Two electrons around a nucleus of mass 5, antisymmetric: for which nuclear charges is there provably no bound state?

Electrons 1 and 2 move around a nucleus of mass 5, particle 3, whose charge Z > 0 need not be whole. Masses are in units of the electron's. The distances of 1 and 2 from the nucleus are a and b, and from each other u. ∇ acts on the coordinates of all three, each scaled by the square root of its mass, and the centre of mass is at rest. E is the bottom of the spectrum for states with orbital angular momentum 0 whose spatial wave function is antisymmetric in 1 and 2. In units of 1/Z bohr and Z² hartree, with λ = 1/Z,
  H = −∇²/2 + V, with V = −1/a − 1/b + λ/u.
With electron 2 in its lowest orbital and electron 1 far away, the energy is E₀ = −5/12, so E ≤ E₀. The task is to prove that E = E₀, so that nothing lies below this threshold, for as small a λ as possible, and without a basis set. For λ < 1 the far particle feels a net Coulomb attraction, which always binds it, so no proof can pass λ = 1. Variational calculations at six values of λ > 1 find no bound state (computed).

The configurations are |a − b| ≤ u ≤ a + b. The cosines of the triangle's angles at 1, 2 and 3 are c₁ = (a² + u² − b²)/(2au), c₂ = (b² + u² − a²)/(2bu) and c = (a² + b² − u²)/(2ab). If E < E₀, the lowest state is unique and has no nodes beyond those that its symmetry forces, so it is χ times a function of a, b and u that is symmetric in a and b, where χ = a² − b². As ∇²χ = 0, ∇²(χf) = χΔf, where Δf = ∇²f + 2∇χ·∇f/χ. Then
  |∇a|² = 6/5, |∇b|² = 6/5, |∇u|² = 2, ∇a·∇b = c/5, ∇a·∇u = c₁, ∇b·∇u = c₂, Δa = 12/(5a) + 4(1.2a − 0.2bc)/(a² − b²), Δb = 12/(5b) + 4(0.2ac − 1.2b)/(a² − b²), Δu = 8/u.

The local energy of φ = χ exp(−S₀ − S) is
  W = Hφ/φ = V + Δ(S₀ + S)/2 − |∇(S₀ + S)|²/2.
For any state ψ of this form, integration by parts gives ⟨ψ|H − W|ψ⟩ = ∫|∇ψ − ψ∇φ/φ|²/2 ≥ 0, so E ≥ inf W (Barta's inequality), and φ need not be normalizable. Here S must be finite inside the region. It may have cusps, but no kink across a surface, which would add a delta function to W. There is nothing to spare far away, so as a → ∞, φ must decay in b exactly as the orbital does, as exp(−5b/6). So fix S₀ = 5ab/(6(a + b)), which does that for either electron, and allow only terms in S that do not disturb it. Write
  u(W − E₀) = M + λ,
where M does not depend on λ. Then E = E₀ whenever λ ≥ −inf M. M is concave in the coefficients of S, so optimizing them is a convex problem with one constraint for each configuration, and only a few constraints are active. Adding a multiple of f to S changes M at the rate u(Δf/2 − ∇(S₀ + S)·∇f). It can raise the best bound by at most its coefficient times the sum of these rates, weighted by the active constraints' Lagrange multipliers. Limits are for ε → 0⁺. Where M diverges, the constraint is that its leading coefficient is not negative, and the rates are those of that coefficient. The rates use the printed coefficients. Multipliers and optimized values are only computed. The multipliers add up to 1, apart from those where M diverges, and negligible ones are left out. “Proved” means that M ≥ the bound, with its denominators cleared, was verified rigorously for all configurations by Bernstein subdivision. Proved bounds on M are rounded down, and the final limit on Z is rounded to the safe side.

With S = 0,
  M = −u/a − u/b + 5u/12 + u(7a² − 12ab + 7b² − u²)/(6ab(a + b)) − 5u(6a⁴ + a³b + ab³ − abu² + 6b⁴)/(72(a + b)⁴).
Start with S = α ln(5 + a + b).
With α = 2.2, M ≥ −2.04 is proved, which covers λ ≥ 2.04.
At the optimum, the active constraints are:
  (1) a = 1/ε + 1.25, b = 1.25, u = 1/ε (particle 1 far away, in line on the same side of 3): M → −31α/150 − 19/12, multiplier 0.71
  (2) a = 1.3, b = 1.3, u = 2.6 (in line on opposite sides of 3): M = −65α²/1444 + 6127α/8664 − 1937/576, multiplier 0.29

Each new term comes from a scan of simple ones, whose constants, like that in the starting S, are sized from a computed bound state of a related system. Every candidate in turn is added, with all the coefficients roughly optimized, and one is picked by how much it narrows the gap to λ = 1, with a penalty for a long Δf. The other candidates shown are sampled afterwards, favouring those that gain, but leaving out any that beat it or nearly tie. Pairs of the candidates shown are tried too, though some may be skipped. A pair is kept only if it looks clearly better than those tried that include the term picked and have no tiny coefficient. The search also tries dropping a term that it added earlier, or changing any constant in it. These tries are reported only when they are adopted.

Round 1. About 70 candidates are tried for a term βf, including these:
  f = ab(a² + b² − u²)/(5 + a + b)⁴.
  f = a²b²/(10 + a + b)³.
  f = 1/(5 + a + b), Δf = −12/(5a(5 + a + b)²) − 12/(5b(5 + a + b)²) − 4(1.2a − 0.2bc)/((5 + a + b)²(a² − b²)) − 4(0.2ac − 1.2b)/((5 + a + b)²(a² − b²)) + 4(6 + c)/(5(5 + a + b)³).
  f = u/(30 + a + b), Δf = 8/(u(30 + a + b)) − 2(c₁ + c₂)/(30 + a + b)² − 12u/(5a(30 + a + b)²) − 12u/(5b(30 + a + b)²) − 4u(1.2a − 0.2bc)/((30 + a + b)²(a² − b²)) − 4u(0.2ac − 1.2b)/((30 + a + b)²(a² − b²)) + 4u(6 + c)/(5(30 + a + b)³).
  f = 1/(10 + u), Δf = 4/(10 + u)³ − 8/(u(10 + u)²).
  f = ln(500 + a² + b²), Δf = 4(15000 + 23a² + 23b² + u²)/(5(500 + a² + b²)²).
With all the coefficients optimized again:
  f | rates at (1), (2) | weighted sum | best β | bound
  ab(a² + b² − u²)/(5 + a + b)⁴ | 0, 0.0089 | 0.0026 | 13 | −2.02
  a²b²/(10 + a + b)³ | 1.1, 0.0027 | 0.78 | 0.38 | −1.90
  1/(5 + a + b) | 0, −0.061 | −0.018 | −23 | −2.00
  u/(30 + a + b) | 1.0, 0.028 | 0.72 | 0.040 | −2.00
  1/(10 + u) | 0, −0.0063 | −0.0018 | no gain (meaning under about 1% of what is left to gain)
  ln(500 + a² + b²) | −0.33, 0.049 | −0.22 | −0.12 | −2.01
Keep a²b²/(10 + a + b)³, so that S = α ln(5 + a + b) + βa²b²/(10 + a + b)³.
With β = 0.4 and α = 2.5, M ≥ −1.92 is proved, which covers λ ≥ 1.92.
At the optimum, the active constraints are:
  (1) a = 1.5, b = 1.5, u = 3 (in line on opposite sides of 3): multiplier 0.56
  (2) a = 1/ε + 1.82, b = 1.82, u = 1/ε (particle 1 far away, in line on the same side of 3): M → −277α/546 − β/25 − 19/30, multiplier 0.24
  (3) a = 1/ε + 1.78, b = 1.78, u = 1/ε (particle 1 far away, in line on the same side of 3): M → −263α/534 + β/25 − 7/10, multiplier 0.2

Round 2. About 70 candidates are tried for a term γf, including these:
  f = ln(100 + (a − b)²).
  f = u/(30 + a + b).
  f = 1/(30 + u), Δf = 4/(30 + u)³ − 8/(u(30 + u)²).
  f = ab/(5 + a + b)².
  f = ab(a² + b² − u²)/(30 + a + b)³.
  f = ab(a² + b² − u²)/(a + b)³, Δf = 2(12a⁶ − 27a⁵b − 28a⁴b² − 12a⁴u² − 38a³b³ + 24a³bu² − 28a²b⁴ + 48a²b²u² − 27ab⁵ + 24ab³u² + 3abu⁴ + 12b⁶ − 12b⁴u²)/(5ab(a + b)⁵).
  f = 1/(10 + u).
With all the coefficients optimized again:
  f | rates at (1), (2), (3) | weighted sum | best γ | bound
  ln(100 + (a − b)²) | 0.25, 0.35, 0.32 | 0.29 | 0.54 | −1.76
  u/(30 + a + b) | 0.011, 1.3, 1.3 | 0.58 | 0.078 | −1.88
  1/(30 + u) | −0.00063, 0, 0 | −0.00035 | no gain
  ab/(5 + a + b)² | −0.047, −0.34, −0.33 | −0.17 | −2.9 | −1.53
  ab(a² + b² − u²)/(30 + a + b)³ | 0.00041, −2.5, −2.3 | −1.1 | −0.034 | −1.87
  ab(a² + b² − u²)/(a + b)³ | 3.0, −2.5, −2.3 | 0.62 | 0.032 | −1.89
  1/(10 + u) | −0.0024, 0, 0 | −0.0013 | no gain
Keep ab/(5 + a + b)², so that S = α ln(5 + a + b) + βa²b²/(10 + a + b)³ + γab/(5 + a + b)².
With γ = −3, β = 0.83 and α = 3.3, M ≥ −1.54 is proved, which covers λ ≥ 1.54.
At the optimum, the active constraints are:
  (1) a = 27.94, b = 1.04, u = 26.9 (in line on the same side of 3): multiplier 0.69
  (2) a = 9.205, b = 1.125, u = 10.33 (in line on opposite sides of 3): multiplier 0.28
  (3) a = 1/ε + 8, b = 8, u = 1/ε (particle 1 far away, in line on the same side of 3): M → −61α/60 − 12.4β − 0.85γ + 29/3, multiplier 0.03

Round 3. Try other constants in the term a²b²/(10 + a + b)³, written as a²b²/(k + a + b)³:
  k = 2: −1.43
  k = 5: −1.40
  k = 30: −1.75
  k = 50: −1.83
Keep k = 5, so that S = α ln(5 + a + b) + βa²b²/(5 + a + b)³ + γab/(5 + a + b)².
With γ = −3.6, β = 0.83 and α = 3.6, M ≥ −1.41 is proved, which covers λ ≥ 1.41.
At the optimum, the active constraints are:
  (1) a = 32.55, b = 1.15, u = 31.4 (in line on the same side of 3): multiplier 0.62
  (2) a = 6.095, b = 1.315, u = 7.41 (in line on opposite sides of 3): multiplier 0.38
  (3) a = 1/ε² + 1/ε, b = 1/ε, u = 1/ε² (both far away, in line on the same side of 3): εM → 5/3 − 2β, multiplier 0.2
  (4) a = 1/ε + ε, b = ε, u = 1/ε (particle 2 at 3, particle 1 far away, in line on the same side of 3): εM → 6α/5 + 6γ/5, multiplier 0.034

Round 4. About 60 candidates are tried for a term δf, including these:
  f = ln(500 + a² + b²).
  f = (a² + b² − u²)/(30 + a + b)².
  f = ln(30 + a + b), Δf = 12/(5a(30 + a + b)) + 12/(5b(30 + a + b)) + 4(1.2a − 0.2bc)/((30 + a + b)(a² − b²)) + 4(0.2ac − 1.2b)/((30 + a + b)(a² − b²)) − 2(6 + c)/(5(30 + a + b)²).
  f = ab(a² + b² − u²)/(5 + a + b)³.
  f = ln(300 + (a − b)²).
  f = u/(10 + a + b), Δf = 8/(u(10 + a + b)) − 2(c₁ + c₂)/(10 + a + b)² − 12u/(5a(10 + a + b)²) − 12u/(5b(10 + a + b)²) − 4u(1.2a − 0.2bc)/((10 + a + b)²(a² − b²)) − 4u(0.2ac − 1.2b)/((10 + a + b)²(a² − b²)) + 4u(6 + c)/(5(10 + a + b)³).
With all the coefficients optimized again:
  f | rates at (1), (2), (3), (4) | weighted sum | best δ | bound
  ln(500 + a² + b²) | −0.21, 0.093, 0, 0 | −0.095 | −0.89 | −1.37
  (a² + b² − u²)/(30 + a + b)² | −0.52, 0.075, 0, 0 | −0.29 | −0.36 | −1.34
  ln(30 + a + b) | −0.076, 0.051, 0, 1.2 | 0.013 | no gain
  ab(a² + b² − u²)/(5 + a + b)³ | −0.13, 0.31, −4, 0 | −0.76 | no gain
  ln(300 + (a − b)²) | −0.35, 0.17, 0, −2.4 | −0.23 | −1.0 | −1.27
  u/(10 + a + b) | 0.72, −0.32, 0, −1.2 | 0.28 | 0.13 | −1.38
Keep ln(300 + (a − b)²), so that S = α ln(5 + a + b) + βa²b²/(5 + a + b)³ + γab/(5 + a + b)² + δ ln(300 + (a − b)²).
With δ = −1, γ = −6.7, β = 0.8 and α = 4.7, M ≥ −1.27 is proved, which covers λ ≥ 1.27.
At the optimum, the active constraints are:
  (1) a = 22.27, b = 1.67, u = 22.37 (91° apart as seen from 3): multiplier 0.605
  (2) a = 11.835, b = 1.535, u = 13.37 (in line on opposite sides of 3): multiplier 0.34
  (3) a = 32.59, b = 1.69, u = 30.9 (in line on the same side of 3): multiplier 0.05
  (4) a = 1/ε + 0.03, b = 0.03, u = 1/ε (particle 1 far away, in line on the same side of 3): M → 233α/6 + 3.54β + 39γ − 235δ/3 − 217/60, multiplier 0.005

Round 5. About 60 candidates are tried for a term ηf, including these:
  f = u²/(30 + a + b)².
  f = ln(50 + a² + b²), Δf = 4(1500 + 23a² + 23b² + u²)/(5(50 + a² + b²)²).
  f = u²/(10 + a + b)².
  f = (a² + b² − u²)/(5 + a + b)².
  f = a²b²/(5 + a + b)⁴.
  f = ln(10 + a + b + u), Δf = 12/(5a(10 + a + b + u)) + 12/(5b(10 + a + b + u)) + 8/(u(10 + a + b + u)) + 4(1.2a − 0.2bc)/((10 + a + b + u)(a² − b²)) + 4(0.2ac − 1.2b)/((10 + a + b + u)(a² − b²)) − 2(11 + c + 5c₁ + 5c₂)/(5(10 + a + b + u)²).
  f = ln(30 + a + b).
With all the coefficients optimized again:
  f | rates at (1), (2), (3), (4) | weighted sum | best η | bound
  u²/(30 + a + b)² | 0.042, −0.14, 0.54, −76 | −0.38 | −0.10 | −1.244
  ln(50 + a² + b²) | 0.018, 0.34, −0.30, −0.33 | 0.11 | 0.71 | −1.213
  u²/(10 + a + b)² | 0.18, −0.50, 1.3, −76 | −0.38 | −0.070 | −1.253
  (a² + b² − u²)/(5 + a + b)² | 0.021, 1.1, −1.3, −2 | 0.31 | 0.060 | −1.259
  a²b²/(5 + a + b)⁴ | −0.0026, −0.00095, −0.0017, 0 | −0.0020 | −2.1 | −1.264
  ln(10 + a + b + u) | −0.13, −0.31, 0.17, 20 | −0.076 | −0.16 | −1.260
  ln(30 + a + b) | −0.12, −0.0086, −0.23, 39 | 0.11 | 1.5 | −1.167
Keep ln(30 + a + b), so that S = α ln(5 + a + b) + βa²b²/(5 + a + b)³ + γab/(5 + a + b)² + δ ln(300 + (a − b)²) + η ln(30 + a + b).
With η = 1.5, δ = −1.36, γ = −8.44, β = 0.83 and α = 4.23, M ≥ −1.173 is proved, which covers λ ≥ 1.173.
At the optimum, the active constraints are:
  (1) a = 34.965, b = 2.265, u = 37.23 (in line on opposite sides of 3): multiplier 0.3196
  (2) a = 1/ε + 1.82, b = 1.82, u = 1/ε (particle 1 far away, in line on the same side of 3): M → −277α/546 − β/25 − 31γ/91 + 95δ/273 − 277η/546 − 19/30, multiplier 0.3
  (3) a = 9.77, b = 1.02, u = 10.79 (in line on opposite sides of 3): multiplier 0.22
  (4) a = 1/ε + 1.32, b = 1.32, u = 1/ε (particle 1 far away, in line on the same side of 3): M → −17α/66 + 0.96β − γ/11 − 5δ/33 − 17η/66 − 22/15, multiplier 0.16
  (5) a = 11.6, b = 0.6, u = 11 (in line on the same side of 3): multiplier 0.0004
  (6) a = 1/ε + ε, b = ε, u = 1/ε (particle 2 at 3, particle 1 far away, in line on the same side of 3): εM → 1.2α + 1.2γ − 2.4δ + 1.2η, multiplier 0.19

Round 6. About 55 candidates are tried for a term ζf, including these:
  f = ab(a² + b² − u²)/(5 + a + b)⁴.
  f = 1/(3 + u), Δf = 4/(3 + u)³ − 8/(u(3 + u)²).
  f = 1/(5 + a + b).
  f = a²b²/(30 + a + b)³.
  f = ln(30 + u), Δf = 8/(u(30 + u)) − 2/(30 + u)².
  f = 1/(50 + a + b + u).
  f = u/(5 + a + b)², Δf = 8/(u(5 + a + b)²) − 4(c₁ + c₂)/(5 + a + b)³ − 24u/(5a(5 + a + b)³) − 24u/(5b(5 + a + b)³) − 8u(1.2a − 0.2bc)/((5 + a + b)³(a² − b²)) − 8u(0.2ac − 1.2b)/((5 + a + b)³(a² − b²)) + 12u(6 + c)/(5(5 + a + b)⁴).
With all the coefficients optimized again:
  f | rates at (1), (2), (3), (4), (5), (6) | weighted sum | best ζ | bound
  ab(a² + b² − u²)/(5 + a + b)⁴ | 0.069, 0, 0.0089, 0, 0.027, 0 | 0.024 | 0.33 | −1.165
  1/(3 + u) | 0.019, 0, 0.047, 0, −0.046, 0 | 0.016 | no gain
  1/(5 + a + b) | 0.0068, 0, −0.013, 0, −0.026, 0 | −0.00070 | −17 | −1.157
  a²b²/(30 + a + b)³ | −0.16, −0.04, 0.021, 0.96, 0.045, 0 | 0.095 | 0.046 | −1.163
  ln(30 + u) | −0.45, 0.83, −0.19, 0.83, 0.25, 0 | 0.20 | 0.44 | −1.116
  1/(50 + a + b + u) | 0.0027, 0, 0.00078, 0, −0.0036, 0 | 0.0010 | no gain
  u/(5 + a + b)² | −0.0056, 0, −0.055, 0, 0.0060, 0 | −0.014 | no gain
Keep ln(30 + u), so that S = α ln(5 + a + b) + βa²b²/(5 + a + b)³ + γab/(5 + a + b)² + δ ln(300 + (a − b)²) + η ln(30 + a + b) + ζ ln(30 + u).
With ζ = 0.4, η = 2.3, δ = −1.16, γ = −9.2, β = 0.83 and α = 4.58, M ≥ −1.118 is proved, which covers λ ≥ 1.118.
At the optimum, the active constraints are:
  (1) a = 34.91, b = 2.11, u = 35.81 (114° apart as seen from 3): multiplier 0.44
  (2) a = 13.68, b = 0.68, u = 13 (in line on the same side of 3): multiplier 0.37
  (3) a = 13.77, b = 1.17, u = 13.84 (91° apart as seen from 3): multiplier 0.19
  (4) a = 1/ε² + 1/ε, b = 1/ε, u = 1/ε² (both far away, in line on the same side of 3): εM → 5/3 − 2β, multiplier 0.044
  (5) a = 1000 + ε, b = ε, u = 1000 (particle 2 at 3, in line on the same side of 3): εM → 80α/67 + 16000γ/13467 − 24000δ/10003 + 120η/103, multiplier 0.032

Round 7. About 55 candidates are tried for a term κf, including these:
  f = a²b²/(5 + a + b)⁴.
  f = u/(10 + a + b)².
  f = a³b³/(a + b)⁵, Δf = 4ab(18a⁴ − 19a³b − 24a²b² − 19ab³ − 5abu² + 18b⁴)/(5(a + b)⁷).
  f = 1/(3 + u).
With all the coefficients optimized again:
  f | rates at (1), (2), (3), (4), (5) | weighted sum | best κ | bound
  a²b²/(5 + a + b)⁴ | −0.012, 0.032, 0.012, 0, 0 | 0.0088 | 1.1 | −1.111
  u/(10 + a + b)² | 0.0042, 0.010, 0.00034, 0, −0.0023 | 0.0055 | 0.46 | −1.114
  a³b³/(a + b)⁵ | 0.0087, 0.16, 0.14, 0, 0 | 0.090 | 0.42 | −1.087
  1/(3 + u) | 0.010, −0.038, 0.0079, 0, 0 | −0.0082 | −0.24 | −1.115
Keep a³b³/(a + b)⁵, so that S = α ln(5 + a + b) + βa²b²/(5 + a + b)³ + γab/(5 + a + b)² + δ ln(300 + (a − b)²) + η ln(30 + a + b) + ζ ln(30 + u) + κa³b³/(a + b)⁵.
With κ = 0.4, ζ = 0.43, η = 2.33, δ = −1, γ = −8.65, β = 0.83 and α = 4.33, M ≥ −1.09 is proved, which covers λ ≥ 1.09.

In all, S = 4.33 ln(5 + a + b) + 0.83a²b²/(5 + a + b)³ − 8.65ab/(5 + a + b)² − ln(300 + (a − b)²) + 2.33 ln(30 + a + b) + 0.43 ln(30 + u) + 0.4a³b³/(a + b)⁵
proves that no such state lies below the threshold if Z ≤ 0.917.